Checking a proposed bound for eight Majorana fermions with ten couplings

The γᵢ are Hermitian, with γᵢγⱼ + γⱼγᵢ = 2δᵢⱼ, and act on 16 states, of both fermion parities. A string is a Hermitian product such as iγ₁γ₂, and squares to 1. A bound on the lowest eigenvalue E₀ is claimed by adding the numbered lines. Is the proof sound, and is the claim true?
  (a) H = iγ₅γ₇ + γ₁γ₂γ₆γ₈ − γ₁γ₃γ₄γ₅ + γ₁γ₃γ₄γ₈ − γ₁γ₃γ₆γ₈ − γ₁γ₄γ₅γ₇ − γ₂γ₃γ₅γ₆ + γ₂γ₄γ₆γ₇ − γ₃γ₄γ₅γ₈ + γ₃γ₆γ₇γ₈
    (1) −γ₁γ₃γ₄γ₅ + iγ₅γ₇ + γ₂γ₄γ₆γ₇ − γ₃γ₄γ₅γ₈ ≥ −1, as when one string is ±1 the rest have mean 0
    (2) −γ₂γ₃γ₅γ₆ + γ₁γ₃γ₄γ₈ ≥ −1, as when one string is ±1 the rest have mean 0
    (3) −γ₁γ₄γ₅γ₇ + γ₁γ₂γ₆γ₈ − γ₁γ₃γ₆γ₈ ≥ −1, as when one string is ±1 the rest have mean 0
    (4) γ₃γ₆γ₇γ₈ ≥ −1
    Claim: E₀ ≥ −4
  (b) H = 3iγ₅γ₇ − 2γ₁γ₂γ₆γ₈ + γ₁γ₃γ₄γ₅ + 3γ₁γ₃γ₄γ₈ + 2γ₁γ₃γ₆γ₈ − γ₁γ₄γ₅γ₇ − 2γ₂γ₃γ₅γ₆ − 2γ₂γ₄γ₆γ₇ + 2γ₃γ₄γ₅γ₈ + 3γ₃γ₆γ₇γ₈
    (1) γ₁γ₃γ₄γ₅ + 3iγ₅γ₇ + 3γ₃γ₆γ₇γ₈ ≥ −√19, as these anticommute
    (2) −2γ₂γ₃γ₅γ₆ ≥ −2
    (3) −γ₁γ₄γ₅γ₇ − 2γ₁γ₂γ₆γ₈ ≥ −√5, as these anticommute
    (4) −2γ₂γ₄γ₆γ₇ + 3γ₁γ₃γ₄γ₈ + 2γ₃γ₄γ₅γ₈ + 2γ₁γ₃γ₆γ₈ ≥ −√21, as these anticommute
    Claim: E₀ ≥ −2 − √5 − √19 − √21

Proved bounds are rounded outwards (lower ones down, upper ones up). Percentages come from the rounded numbers as printed.

(a) Line by line:
(1) (−γ₁γ₃γ₄γ₅ + iγ₅γ₇ + γ₂γ₄γ₆γ₇ − γ₃γ₄γ₅γ₈)² = 4, so the minimum is −2, not −1. It is reached where no one string is ±1.
(2) (−γ₂γ₃γ₅γ₆ + γ₁γ₃γ₄γ₈)² = 2, so the minimum is −√2, not −1. It is reached where no one string is ±1.
(3) (−γ₁γ₄γ₅γ₇ + γ₁γ₂γ₆γ₈ − γ₁γ₃γ₆γ₈)² = 3, so the minimum is −√3, not −1. It is reached where no one string is ±1.
(4) (γ₃γ₆γ₇γ₈)² = 1, so the minimum is −1.
The left sides add up to H. With lines (1), (2) and (3) corrected, the argument proves only E₀ ≥ −2 − √2 − √3 − 1 = −3 − √2 − √3 ≥ −6.1463, against the claimed −4.

For an upper bound, start from the state with γ₂γ₃γ₅γ₆ = 1, γ₂γ₄γ₆γ₇ = γ₁γ₂γ₆γ₈ = γ₃γ₆γ₇γ₈ = −1. With c = cos θ and s = sin θ, U = exp(iθG/2) has U†PU = cP + i·sPG if P anticommutes with G. Apply U in turn for
  G = iγ₂γ₃, c₁ = 4/5, s₁ = −3/5
  G = iγ₁γ₂γ₃γ₆γ₇γ₈, c₂ = 12/13, s₂ = −5/13
  G = iγ₁γ₂γ₃γ₄γ₅γ₆, c₃ = 24/25, s₃ = −7/25
  G = γ₂γ₃γ₆γ₇, c₄ = 24/25, s₄ = −7/25
Only products of the fixed strings have nonzero means in the starting state, so ⟨iγ₅γ₇⟩ = c₂s₄ = −84/325, ⟨γ₁γ₂γ₆γ₈⟩ = −c₁c₃ = −96/125, ⟨γ₁γ₃γ₄γ₅⟩ = −s₁c₄ = 72/125, ⟨γ₁γ₃γ₄γ₈⟩ = c₁s₂c₃c₄ = −2304/8125, ⟨γ₁γ₃γ₆γ₈⟩ = −s₁c₃ = 72/125, ⟨γ₁γ₄γ₅γ₇⟩ = 0, ⟨γ₂γ₃γ₅γ₆⟩ = c₂c₄ = 288/325, ⟨γ₂γ₄γ₆γ₇⟩ = −c₁c₂c₃c₄ = −27648/40625, ⟨γ₃γ₄γ₅γ₈⟩ = −c₁s₃c₄ = 672/3125, ⟨γ₃γ₆γ₇γ₈⟩ = −c₁c₄ = −96/125. This gives ⟨H⟩ = −84/325 − 96/125 − 72/125 − 2304/8125 − 72/125 − 288/325 − 27648/40625 − 672/3125 − 96/125 ≤ −5.0117. That is below the claimed bound, so the claim is false.

Hence −6.1463 ≤ E₀ ≤ −5.0117, a gap of 23% of the trial energy's depth below the spectrum's mean (at 0). Numerically (uncertified) E₀ ≈ −5.2655, so the lower bound has 78% of the slack.

(b) Line by line:
(1) (γ₁γ₃γ₄γ₅ + 3iγ₅γ₇ + 3γ₃γ₆γ₇γ₈)² = 19, so the minimum is −√19.
(2) (−2γ₂γ₃γ₅γ₆)² = 4, so the minimum is −2.
(3) (−γ₁γ₄γ₅γ₇ − 2γ₁γ₂γ₆γ₈)² = 5, so the minimum is −√5.
(4) γ₃γ₄γ₅γ₈ and γ₁γ₃γ₆γ₈ commute, and leave the cross term 2(2γ₃γ₄γ₅γ₈)(2γ₁γ₃γ₆γ₈) = 8γ₁γ₄γ₅γ₆. The square is 21 + 8γ₁γ₄γ₅γ₆, so the minimum is −√29, not −√21.
The left sides add up to H. With line (4) corrected, the argument proves only E₀ ≥ −√19 − 2 − √5 − √29 = −2 − √5 − √19 − √29 ≥ −13.9802, against the claimed −2 − √5 − √19 − √21 ≈ −13.1775.

For an upper bound, start from the uniform mixture with γ₁γ₃γ₄γ₈ = γ₃γ₆γ₇γ₈ = −1, γ₁γ₂γ₆γ₈ = 1. Apply U in turn for
  G = γ₃γ₅γ₆γ₈, c₁ = 21/29, s₁ = −20/29
  G = iγ₁γ₂γ₄γ₅γ₆γ₈, c₂ = 12/13, s₂ = 5/13
  G = iγ₁γ₂γ₃γ₆γ₇γ₈, c₃ = 24/25, s₃ = −7/25
  G = iγ₄γ₆, c₄ = 24/25, s₄ = 7/25
Then ⟨iγ₅γ₇⟩ = s₁c₂c₃ = −1152/1885, ⟨γ₁γ₂γ₆γ₈⟩ = c₄ = 24/25, ⟨γ₁γ₃γ₄γ₅⟩ = c₁s₂s₃s₄ = −1029/47125, ⟨γ₁γ₃γ₄γ₈⟩ = −c₂c₃c₄ = −6912/8125, ⟨γ₁γ₃γ₆γ₈⟩ = −c₂c₃s₄ = −2016/8125, ⟨γ₁γ₄γ₅γ₇⟩ = c₁s₂c₃s₄ = 3528/47125, ⟨γ₂γ₃γ₅γ₆⟩ = s₂c₃c₄ = 576/1625, ⟨γ₂γ₄γ₆γ₇⟩ = −c₂s₃ = 84/325, ⟨γ₃γ₄γ₅γ₈⟩ = 0, ⟨γ₃γ₆γ₇γ₈⟩ = −c₁c₄ = −504/725. This gives ⟨H⟩ = 3·(−1152/1885) − 2·(24/25) − 1029/47125 + 3·(−6912/8125) + 2·(−2016/8125) − 3528/47125 − 2·(576/1625) − 2·(84/325) + 3·(−504/725) ≤ −10.2098. That does not contradict the claim.

On any set of mutually anticommuting strings P, Σ⟨P⟩² ≤ 1, because the operator Σ⟨P⟩P has the mean Σ⟨P⟩² and squares to that same number. These inequalities can be added with weights. The weighted sets
  2 × {iγ₅γ₇, γ₂γ₃γ₅γ₆}
  1 × {γ₁γ₃γ₄γ₈, γ₂γ₃γ₅γ₆}
  4 × {γ₁γ₃γ₄γ₅, γ₁γ₃γ₄γ₈, γ₂γ₄γ₆γ₇, γ₃γ₄γ₅γ₈}
  3 × {γ₁γ₂γ₆γ₈, γ₁γ₃γ₆γ₈, γ₁γ₄γ₅γ₇}
  3 × {iγ₅γ₇, γ₁γ₃γ₄γ₅, γ₃γ₆γ₇γ₈}
  1 × {γ₁γ₃γ₆γ₈, γ₁γ₄γ₅γ₇, γ₃γ₆γ₇γ₈}
add up to 5⟨iγ₅γ₇⟩² + 3⟨γ₁γ₂γ₆γ₈⟩² + 7⟨γ₁γ₃γ₄γ₅⟩² + 5⟨γ₁γ₃γ₄γ₈⟩² + 4⟨γ₁γ₃γ₆γ₈⟩² + 4⟨γ₁γ₄γ₅γ₇⟩² + 3⟨γ₂γ₃γ₅γ₆⟩² + 4⟨γ₂γ₄γ₆γ₇⟩² + 4⟨γ₃γ₄γ₅γ₈⟩² + 4⟨γ₃γ₆γ₇γ₈⟩² ≤ 14. By Cauchy–Schwarz, with each squared coupling divided by its coefficient in that sum,
  ⟨H⟩² ≤ 14·(9/5 + 4/3 + 1/7 + 9/5 + 4/4 + 1/4 + 4/3 + 4/4 + 4/4 + 9/4) = 2501/15,
so E₀ ≥ −12.9126. The claim is true, though its proof was not sound.

Hence −12.9126 ≤ E₀ ≤ −10.2098, a gap of 26% of the trial energy's depth below the spectrum's mean (at 0). Numerically E₀ ≈ −11.4501, so the lower bound has 54% of the slack.